Bose–Hubbard model on the diamond lattice at filling 3

Each site of the infinite diamond lattice holds any number of bosons, n = b†b. A site has 4 neighbours.
H = −Σ_⟨ij⟩ K_ij + Σ u_i, with K_ij = b_i†b_j + h.c. and u = 5n(n − 1).
Bound e, the lowest energy per site at mean density ⟨n⟩ = 3.

Bounds and percentage ranges are rounded outwards (lower ends down, upper ends up). Gaps and other percentages come from the printed numbers.

Anderson's bound writes H as a sum of overlapping cluster Hamiltonians h, each at least its lowest level. A chemical potential handles the density: replacing u by v = u − 19.4n shifts e by −58.2. Each h conserves N = Σ n, so small N can be diagonalized (levels at or near the minimum are rounded down, to certified floors). For the tail of large N, h is bounded by a sum of one-site floors, since ±K_ij ≤ n_i + n_j.
A bond has h = −K₁₂ + ¼(v₁ + v₂). On |3, 3⟩, |4, 2⟩, |5, 1⟩, |6, 0⟩ (symmetrized) it is [−14.1, −2√6, 0, 0; −2√6, −11.6, −√10, 0; 0, −√10, −4.1, −√6; 0, 0, −√6, 8.4]. For N = 0…7 the lowest levels are 0, −5.85, −10.808, −14.455, −16.941, −18.174, −18.1897, −16.962. For whole n the floor is 1.25n² − 7.1n ≥ 2n − 16.4 on each end, so h ≥ 2N − 32.8, which is at least −16.8 from N = 8 on. So e ≥ 58.2 + 2 × (−18.1897) ≥ 21.820.

For the star of bonds around a site, let h be 0.6u − 13.4n at the centre, plus the mean of 0.4u − 8.07n − 2K over its 4 neighbours. For N = 0…18 the lowest levels are 0, −13.487, −21.156, −24.613, −27.467, −30.008, −32.288, −34.311, −36.066, −37.562, −38.808, −39.806, −40.552, −41.05, −41.301, −41.3082, −41.069, −40.585, −39.857, and none is below −38.887 from there to N = 21. For whole n the floor is 3n² − 18.4n ≥ 2n − 34.2 on the centre and 0.5n² − 3.0175n ≥ 2n − 12.5875 on each of 4 tips, so h ≥ 2N − 84.55, which is at least −40.55 from N = 22 on. The stars add up to H with u replaced by u − 21.47n, so e ≥ 64.41 − 41.3082 ≥ 23.101.

Trial states bound e from above. The best Gutzwiller product of one-site states that was found has probabilities P(0), P(1), … ≈ <0.001, 0.021, 0.239, 0.490, 0.219, 0.029, 0.002, <0.001, … with |⟨b⟩| = 1.55. From its unrounded amplitudes, on-site energy 33.3784 and hopping −9.5629 give e ≤ 23.816. Products of clusters of 2 sites, holding 1/4 of the bonds, give 23.763. Those of 4 sites, holding 3/8 of the bonds, give 23.735.

In the table, a cluster's bonds first have equal weights within a class, each with its share of its ends. Then each u, n and bond gets its own weight. The chemical potential is optimized for every entry. Sectors up to the listed N are certified one by one, on symmetric states, which hold the lowest level by Perron–Frobenius. Gaps from the reweighted bounds to 23.735 are relative to T = 9.60, the size of the hopping energy in the cluster product.
clusters | sites | N ≤ | states in the largest sector | e ≥ (equal) | e ≥ (reweighted) | gap | seconds
bonds | 2 | 24 | 13 | 21.820 | 21.820 | 20% | 0.06
stars | 5 | 25 | 1477 | 23.075 | 23.101 | 6.6% | 1
hexagons | 6 | 24 | 10133 | 23.011 | 23.011 | 7.5% | 2

Once averaged over the lattice's symmetries, a state has the same ⟨n⟩, ⟨u⟩ and ⟨K⟩ throughout each class, and reweighting exploits that. The optimum of the equally weighted stars has these uncertified averages:
part | averages | its best share of the class's u or K
α: 1 site of degree 4 | ⟨n⟩ = 3.00, ⟨u⟩ = 33.30 | 0.60
β: 4 sites of degree 1 | ⟨n⟩ = 3.00, ⟨u⟩ = 32.77 | 0.40
4 bonds α–β | ⟨K⟩ = 4.98 | 1.00
After reweighting, ⟨u⟩ = 33.05 on sites and ⟨K⟩ = 4.98 on bonds. Leaving the weights of n or of u unoptimized gives 23.080 or 23.075. With all weights free, also making equivalent sites agree on every P(n) up to n = 6 adds nothing visible. At the reweighted optimum (23.101) the 5-site cluster has N = 15, and P(n) ≈ <0.001, 0.017, 0.228, 0.517, 0.215, 0.022, 0.001, <0.001, … on a site of degree 4, against <0.001, 0.021, 0.238, 0.493, 0.219, 0.028, 0.001, <0.001, … in the cluster product. Thus 23.101 ≤ e ≤ 23.735, and the Gutzwiller bound is too high by 0.84% to 7.5% of T.

With the hopping scaled by s, using reweighted stars:
s | e ≥ | Gutzwiller e ≤ | its largest |⟨b⟩|
1/4 | 29.488 | 29.839 | 1.00
1/2 | 27.753 | 28.243 | 1.39
3/4 | 25.525 | 26.135 | 1.49
5/4 | 20.566 | 21.371 | 1.58
3/2 | 17.955 | 18.839 | 1.60
2 | 12.579 | 13.599 | 1.63
As e is concave in s, the true hopping energy at s = 1 is at least (12.579 − 23.735)/1 = −11.156 and at most (23.735 − 27.753)/0.5 = −8.036.